The order of 2 forms of FHN⁺, by two-sided energy bounds

A. HNF⁺ lies in the yz plane, with z pointing from N to F and H on the +y side. It has N–H = 1.07 Å, N–F = 1.23 Å and ∠HNF = 106°. Its state is the lowest ¹A′ in Cs, from 3a′² 4a′² 5a′² 6a′² 1a″² 7a′².
B. HNF⁺ lies in the yz plane, with z pointing from N to F and H on the +y side. It has N–H = 1.07 Å, N–F = 1.23 Å and ∠HNF = 126°. Its state is the lowest ³A″ in Cs, from 3a′² 4a′² 5a′² 1a″² 6a′² 7a′¹ 2a″¹.

At each geometry Ĥ is the Coulomb Hamiltonian of 12 electrons (4 more are frozen) in 9 orbitals: the highest occupied orbitals of restricted Hartree–Fock in cc-pVTZ, and the virtual combinations that complete the STO-3G space by largest overlap. Its rounded integrals define a finite-basis problem, not the continuum one. Bound the energy differences, in mEh, from k Lanczos steps on each Hartree–Fock (HF) determinant. Bounds are rounded outwards. Widths are taken from the printed bounds; other table entries, intermediate steps and diagnostics use unrounded values.

As exceptions, Ritz differences, bounds on differences and percentages based on them come from bounds that are already rounded.

Count each spectrum from its own HF energy (−153.991 Eh for A), so that the first Lanczos element is a₁ = 0. Later diagonal elements are a_k, and off-diagonal ones b_k. β is the second level rounded down, proved by an untimed Cholesky factorization of the whole matrix with its lowest state lifted. Percentages are the largest uncertified weights of excitations.
form | HF energy | states | second level | β | largest part of b₁² | b₁ | a₂ | b₂
A | 0 | 1316 | 90% 7a′² → 2a″² | 163 | 13% 6a′ 1a″ → 2a″ 9a′ | 441.89 | 2263.82 | 1054.85
B | −22.70929 | 1722 | 84% 6a′ → 7a′ | 234 | 9.5% 5a′² → 9a′² | 376.17 | 2309.47 | 931.03

The lowest Ritz value U is an upper bound, and Temple's U − σ²/(β − U) a lower one. Lehmann's, the best from the same moments, is the lowest level after adding the diagonal element that makes β an eigenvalue. Take k = 2. For A, U = 2263.82/2 − √(2263.82²/4 + 441.89²) ≈ −83.20, with the residual σ = 1054.85×83.20/√(441.89² + 83.20²) = 195.18, so Temple gives −83.20 − 195.18²/246.20 ≈ −238.0. Lehmann's extra element is 163 + 1054.85²/(2263.82 − 163 + 441.89²/163) = 500.3, which gives −213.0. For B, U = 2309.47/2 − √(2309.47²/4 + 376.17²) ≈ −59.73, with the residual σ = 931.03×59.73/√(376.17² + 59.73²) = 146.00, so Temple gives −59.73 − 146.00²/293.73 ≈ −133. Lehmann's extra element is 234 + 931.03²/(2309.47 − 234 + 376.17²/234) = 557.4, which gives −122.4.

To enclose the difference between B and A (uncertified, 10.32), start from that of the HF energies, add a bound on the first one's correlation energy, and subtract the opposite bound on the second's. The correlation energies shown use Lehmann's bound:
k | ms | correlation, A | correlation, B | Ritz difference (no bound) | Temple | Lehmann | width/difference
1 | 3 | [−1198.0, 0] | [−604.8, 0] | −22.7 | [−627.6, 1175.3] | [−627.6, 1175.3] | 170
2 | 6 | [−213.0, −83.1] | [−122.4, −59.7] | 0.7 | [−72.0, 155.6] | [−62.1, 130.6] | 19
3 | 8 | [−130.6, −95.9] | [−83.6, −67.2] | 5.99 | [−17.5, 56.0] | [−10.5, 40.7] | 5.0
4 | 10 | [−114.2, −100.0] | [−76.2, −69.5] | 7.79 | [−5.0, 34.3] | [1.0, 22.0] | 2.0
6 | 13 | [−107.6, −103.3] | [−73.2, −71.4] | 9.19 | [4.0, 22.6] | [7.3, 13.5] | 0.60
8 | 16 | [−106.1, −104.7] | [−72.48, −71.97] | 10.02 | [8.24, 14.83] | [9.51, 11.43] | 0.19
10 | 20 | [−105.54, −105.16] | [−72.34, −72.18] | 10.27 | [9.56, 11.26] | [10.11, 10.66] | 0.053
12 | 23 | [−105.363, −105.263] | [−72.295, −72.253] | 10.30 | [10.162, 10.572] | [10.258, 10.401] | 0.014
16 | 30 | [−105.305, −105.296] | [−72.275, −72.271] | 10.32 | [10.302, 10.352] | [10.311, 10.325] | 0.0014

Against the uncertified −105.30 and −72.27, the printed upper bounds at k = 4 are off by 5.3 and 2.77, which cancel to 2.53 in their difference. In the enclosure they add, along with Lehmann's 8.9 and 3.93, to 20.9 before its own rounding. The first row to prove that B lies above A is k = 4. Hartree–Fock has them the other way round, by 22.7.

form | largest weights (uncertified) | correlation, k = 16 | above A | kJ/mol | CCSD(T), kJ/mol
A | 92% RHF and 1.2% 1a″ → 2a″ | [−105.305, −105.296] | 0 | 0 | 0
B | 95% ROHF | [−72.275, −72.271] | [10.311, 10.325] | [27.07, 27.11] | 27.8

No other symmetry of the same spin in this space falls below these bounds. The last column, uncertified, correlates the valence electrons in all of cc-pVTZ. It puts B 2.6% above the middle of its interval.